Projector identities for a valence-bond solid on a triangle with a tail

H is a sum over bonds i–j of polynomials in x = Sᵢ·Sⱼ (ħ = 1). Enclose its lowest eigenvalue E₀ for
  (a) spins 1, 1, 3/2, 1/2, with x² + 3x on 1–2; 2x² + 6x on 1–3, 2–3; 4x on 3–4
  (b) spins 1, 1, 2, 1, with x² + 5x on 1–2; x² + 3x on 1–3, 2–3; x on 3–4
  (c) spins 1, 1, 2, 1, with x² + 2x on 1–2; x² + 6x on 1–3, 2–3; x on 3–4
  (d) spins 1, 1, 3/2, 1/2, with x² + 3x on 1–2; 2x² + 8x on 1–3, 2–3; 4x on 3–4

(a) On a bond of total spin S, x = [S(S+1) − sᵢ(sᵢ+1) − sⱼ(sⱼ+1)]/2, which gives each term's whole spectrum:
bonds | S | x | term
1–2 | 0, 1, 2 | −2, −1, 1 | −2, −2, 4
1–3, 2–3 | 1/2, 3/2, 5/2 | −5/2, −1, 3/2 | −5/2, −4, 27/2
3–4 | 1, 2 | −5/4, 3/4 | −5, 3
The least values give E₀ ≥ −2 + 2·(−4) − 5 = −15.

Following Affleck, Kennedy, Lieb and Tasaki, split each spin s into 2s spins ½, put m singlets on each bond, and symmetrize each site. A bond then has S ≤ sᵢ + sⱼ − m. Expanding this state in coherent states shows that its ⟨x⟩ is (sᵢ + 1)(sⱼ + 1) times the mean of Ωᵢ·Ωⱼ for unit vectors with the weight Π(1 − Ωᵢ·Ωⱼ)ᵐ. On a bond in no loop, that mean is −m/(m + 2). On a loop of L single bonds it is (u + uᴸ⁻¹)/(1 + 3uᴸ), with u = −1/3. In the valence-bond state,
  1–2: m = 1 and S ≤ 1, so (x + 2)(x + 1) = x² + 3x + 2 vanishes and the term is −2
  1–3, 2–3: m = 1 and S ≤ 3/2, so (2x + 5)(x + 1) = 2x² + 7x + 5 vanishes and the term is −5 − x, with ⟨x⟩ = 2·(5/2)·(−1/4) = −5/4
  3–4: m = 1 and S ≤ 1, so x = −5/4 and the term is −5
This gives ⟨H⟩ = −2 + 2·(−15/4) − 5 = −29/2 = −14.5.

Hence −15 ≤ E₀ ≤ −14.5, a gap of 6.3% of the combined range of the leftover multiples of x (8). Numerically (uncertified) E₀ ≈ −14.5000, so the lower bound has all of the slack.

(b) The spectra are
bonds | S | x | term
1–2 | 0, 1, 2 | −2, −1, 1 | −6, −4, 6
1–3, 2–3 | 1, 2, 3 | −3, −1, 2 | 0, −2, 10
3–4 | 1, 2, 3 | −3, −1, 2 | −3, −1, 2
The least values give E₀ ≥ −6 + 2·(−2) − 3 = −13.

In the valence-bond state,
  1–2: m = 1 and S ≤ 1, so (x + 2)(x + 1) = x² + 3x + 2 vanishes and the term is −2 + 2x, with ⟨x⟩ = 2·2·(−1/4) = −1
  1–3, 2–3: m = 1 and S ≤ 2, so (x + 3)(x + 1) = x² + 4x + 3 vanishes and the term is −3 − x, with ⟨x⟩ = 2·3·(−1/4) = −3/2
  3–4: m = 2 and S ≤ 1, so x = −3 and the term is −3
This gives ⟨H⟩ = −4 + 2·(−3/2) − 3 = −10.

Hence −13 ≤ E₀ ≤ −10, a gap of 19% of the combined range of the leftover multiples of x (16). Numerically E₀ ≈ −10.0000, so the lower bound has all of the slack.

(c) The spectra are
bonds | S | x | term
1–2 | 0, 1, 2 | −2, −1, 1 | 0, −1, 3
1–3, 2–3 | 1, 2, 3 | −3, −1, 2 | −9, −5, 16
3–4 | 1, 2, 3 | −3, −1, 2 | −3, −1, 2
The least values give E₀ ≥ −1 + 2·(−9) − 3 = −22.

In the valence-bond state,
  1–2: m = 1 and S ≤ 1, so (x + 2)(x + 1) = x² + 3x + 2 vanishes and the term is −2 − x, with ⟨x⟩ = 2·2·(−1/4) = −1
  1–3, 2–3: m = 1 and S ≤ 2, so (x + 3)(x + 1) = x² + 4x + 3 vanishes and the term is −3 + 2x, with ⟨x⟩ = 2·3·(−1/4) = −3/2
  3–4: m = 2 and S ≤ 1, so x = −3 and the term is −3
This gives ⟨H⟩ = −1 + 2·(−6) − 3 = −16.

Hence −22 ≤ E₀ ≤ −16, a gap of 26% of the combined range of the leftover multiples of x (23). Numerically E₀ ≈ −16.4747, so the lower bound has 92% of the slack.

(d) The spectra are
bonds | S | x | term
1–2 | 0, 1, 2 | −2, −1, 1 | −2, −2, 4
1–3, 2–3 | 1/2, 3/2, 5/2 | −5/2, −1, 3/2 | −15/2, −6, 33/2
3–4 | 1, 2 | −5/4, 3/4 | −5, 3
The least values give E₀ ≥ −2 + 2·(−15/2) − 5 = −22.

In the valence-bond state,
  1–2: m = 1 and S ≤ 1, so (x + 2)(x + 1) = x² + 3x + 2 vanishes and the term is −2
  1–3, 2–3: m = 1 and S ≤ 3/2, so (2x + 5)(x + 1) = 2x² + 7x + 5 vanishes and the term is −5 + x, with ⟨x⟩ = 2·(5/2)·(−1/4) = −5/4
  3–4: m = 1 and S ≤ 1, so x = −5/4 and the term is −5
This gives ⟨H⟩ = −2 + 2·(−25/4) − 5 = −39/2 = −19.5.

Hence −22 ≤ E₀ ≤ −19.5, a gap of 31% of the combined range of the leftover multiples of x (8). Numerically E₀ ≈ −19.5000, so the lower bound has all of the slack.